Which solvable potential comes closest to a Coulomb potential with delayed screening?

In the continuum in three dimensions, H = −½∇² + V(r) in atomic units, with V(r) = −(1/r + 0.05)e^(−0.05r). With n radial nodes, bound the levels (n = 1, ℓ = 0), (n = 0, ℓ = 2), (n = 1, ℓ = 1) and (n = 2, ℓ = 0) by pointwise comparison with solvable potentials. Errors, in brackets, are relative to the binding energy.

Bounds are rounded outwards (lower ones down, upper ones up). Errors and the gap come from the printed numbers.

Let U be V plus the centrifugal term. If U − W ≥ c everywhere, min–max puts each level above c plus W's level, and U − W ≤ c puts it below. Each c is proved in interval arithmetic, for rounded parameters. Only some of the forms tried are listed. On each side the last is the best, leaving aside any that barely improves on a simpler one. Errors are measured from the middle of the node count's interval.

For n = 1, ℓ = 0, U = −(1/r + 0.05)e^(−0.05r), and a validated node count gives −0.119057 < E < −0.119056.
- The Coulomb form, W = ½[s(s − 1)/r² − b/r], has the level ½[−b²/(2n + 2s)²]. With s = 1 and b = 2: W = −1/r and U − W ≥ 0, tightest at r = 0 and ∞. Adding ½[−(2/4)²] ≈ −0.12500 gives E ≥ −0.1250 (5.0%).
- The Eckart form, W = ½[s(s − 1)α²/sinh²(αr) − bα coth(αr)], has the level ½[−b²/(2n + 2s)² − α²(n + s)²] if b > 2α(n + s)². With α = 0.0081, s = 1 and b = 2.03: W = −0.0082215 coth(0.0081r) and U − W ≥ 0.00821, tightest at r ≈ 3.9 and ∞. Adding ½[−(2.03/4)² − 0.0162²] ≈ −0.12891 gives E ≥ −0.1207 (1.4%).
- Coulomb, with s = 1 and b = 2: W = −1/r and U − W ≤ 0.01493, tightest at r ≈ 36. Adding ½[−(2/4)²] ≈ −0.12500 gives E ≤ −0.1100 (7.6%).
- Kratzer, with s = 1.03 and b = 2.06: W = 0.01545/r² − 1.03/r and U − W ≤ 0.01584, tightest at r ≈ 1.1 and 33. Adding ½[−(2.06/4.06)²] ≈ −0.12872 gives E ≤ −0.1128 (5.3%).
- The trigonometric Rosen–Morse form, W = ½[s(s − 1)α²/sin²(αr) − bα cot(αr)], has the level ½[−b²/(2n + 2s)² + α²(n + s)²] inside a wall at π/α. With α = 0.049, s = 1 and b = 2: W = −0.049 cot(0.049r) and U − W ≤ 0.001328, tightest at r ≈ 6.2. Adding ½[0.098² − (2/4)²] ≈ −0.120198 gives E ≤ −0.11887 (0.16%).
The gap is 1.5%. This is how far the two best curves lie from U:
r | 0.7 | 3.8 | 5.7 | 8.3 | 11
probability inside r | 2% | 15% | 50% | 85% | 97%
Eckart, below | 0.01409 | 0.00001 | 0.00045 | 0.00169 | 0.00301
trigonometric Rosen–Morse, above | 0.00103 | 0.00019 | 0.00001 | 0.00014 | 0.00070

For n = 0, ℓ = 2, U = −(1/r + 0.05)e^(−0.05r) + 3/r², and a validated node count gives −0.046726 < E < −0.046725.
- Eckart, with α = 0.015, s = 3 and b = 2.11: W = 0.000675/sinh²(0.015r) − 0.015825 coth(0.015r) and U − W ≥ 0.015411, tightest at r ≈ 8.4. Adding ½[−(2.11/6)² − 0.045²] ≈ −0.062847 gives E ≥ −0.04744 (1.5%).
- Coulomb, with s = 3 and b = 2: W = 3/r² − 1/r and U − W ≤ 0.01493, tightest at r ≈ 36. Adding ½[−(2/6)²] ≈ −0.05556 gives E ≤ −0.0406 (13%).
- Kratzer, with s = 3.12 and b = 2.26: W = 3.3072/r² − 1.13/r and U − W ≤ 0.019297, tightest at r ≈ 6.2. Adding ½[−(2.26/6.24)²] ≈ −0.06558699 gives E ≤ −0.04628 (0.95%).
- Trigonometric Rosen–Morse, with α = 0.027, s = 3.04 and b = 2.11: W = 0.0022604832/sin²(0.027r) − 0.028485 cot(0.027r) and U − W ≤ 0.010236, tightest at r ≈ 5.4. Adding ½[0.08208² − (2.11/6.08)²] ≈ −0.056850 gives E ≤ −0.04661 (0.25%).

For n = 1, ℓ = 1, U = −(1/r + 0.05)e^(−0.05r) + 1/r², and a validated node count gives −0.045771 < E < −0.045770.
- Kratzer, with s = 1.88 and b = 1.88: W = 0.8272/r² − 0.94/r and U − W ≥ 0, tightest at r ≈ 4.4 and ∞. Adding ½[−(1.88/5.76)²] ≈ −0.05326 gives E ≥ −0.0533 (16%).
- Eckart, with α = 0.014, s = 2 and b = 2.1: W = 0.000196/sinh²(0.014r) − 0.0147 coth(0.014r) and U − W ≥ 0.01455, tightest at r ≈ 8.0 and ∞. Adding ½[−(2.1/6)² − 0.042²] ≈ −0.06213 gives E ≥ −0.0476 (4.0%).
- Coulomb, with s = 2 and b = 2: W = 1/r² − 1/r and U − W ≤ 0.01493, tightest at r ≈ 36. Adding ½[−(2/6)²] ≈ −0.05556 gives E ≤ −0.0406 (11%).
- Kratzer, with s = 2.09 and b = 2.17: W = 1.13905/r² − 1.085/r and U − W ≤ 0.01744, tightest at r ≈ 28. Adding ½[−(2.17/6.18)²] ≈ −0.06165 gives E ≤ −0.0442 (3.4%).
- Trigonometric Rosen–Morse, with α = 0.033, s = 2.02 and b = 2.05: W = 0.0011218878/sin²(0.033r) − 0.033825 cot(0.033r) and U − W ≤ 0.007134, tightest at r ≈ 12. Adding ½[0.09966² − (2.05/6.04)²] ≈ −0.052631 gives E ≤ −0.04549 (0.61%).

For n = 2, ℓ = 0, U = −(1/r + 0.05)e^(−0.05r), and a validated node count gives −0.045267 < E < −0.045266.
- Coulomb, with s = 1 and b = 2: W = −1/r and U − W ≥ 0, tightest at r = 0 and ∞. Adding ½[−(2/6)²] ≈ −0.05556 gives E ≥ −0.0556 (23%).
- Eckart, with α = 0.014, s = 1 and b = 2.1: W = −0.0147 coth(0.014r) and U − W ≥ 0.01449, tightest at r ≈ 8.0 and ∞. Adding ½[−(2.1/6)² − 0.042²] ≈ −0.06213 gives E ≥ −0.0477 (5.4%).
- Coulomb, with s = 1 and b = 2: W = −1/r and U − W ≤ 0.01493, tightest at r ≈ 36. Adding ½[−(2/6)²] ≈ −0.05556 gives E ≤ −0.0406 (10%).
- Kratzer, with s = 1.03 and b = 2.06: W = 0.01545/r² − 1.03/r and U − W ≤ 0.01584, tightest at r ≈ 1.1 and 33. Adding ½[−(2.06/6.06)²] ≈ −0.05778 gives E ≤ −0.0419 (7.4%).
- Trigonometric Rosen–Morse, with α = 0.035, s = 1.01 and b = 2.02: W = 0.00000618625/sin²(0.035r) − 0.03535 cot(0.035r) and U − W ≤ 0.005964, tightest at r ≈ 13. Adding ½[0.10535² − (2.02/6.02)²] ≈ −0.050747 gives E ≤ −0.04478 (1.1%).

By these comparisons, the step from (n = 1, ℓ = 0) up to (n = 0, ℓ = 2) is between 0.0714 and 0.0741, which proves their order.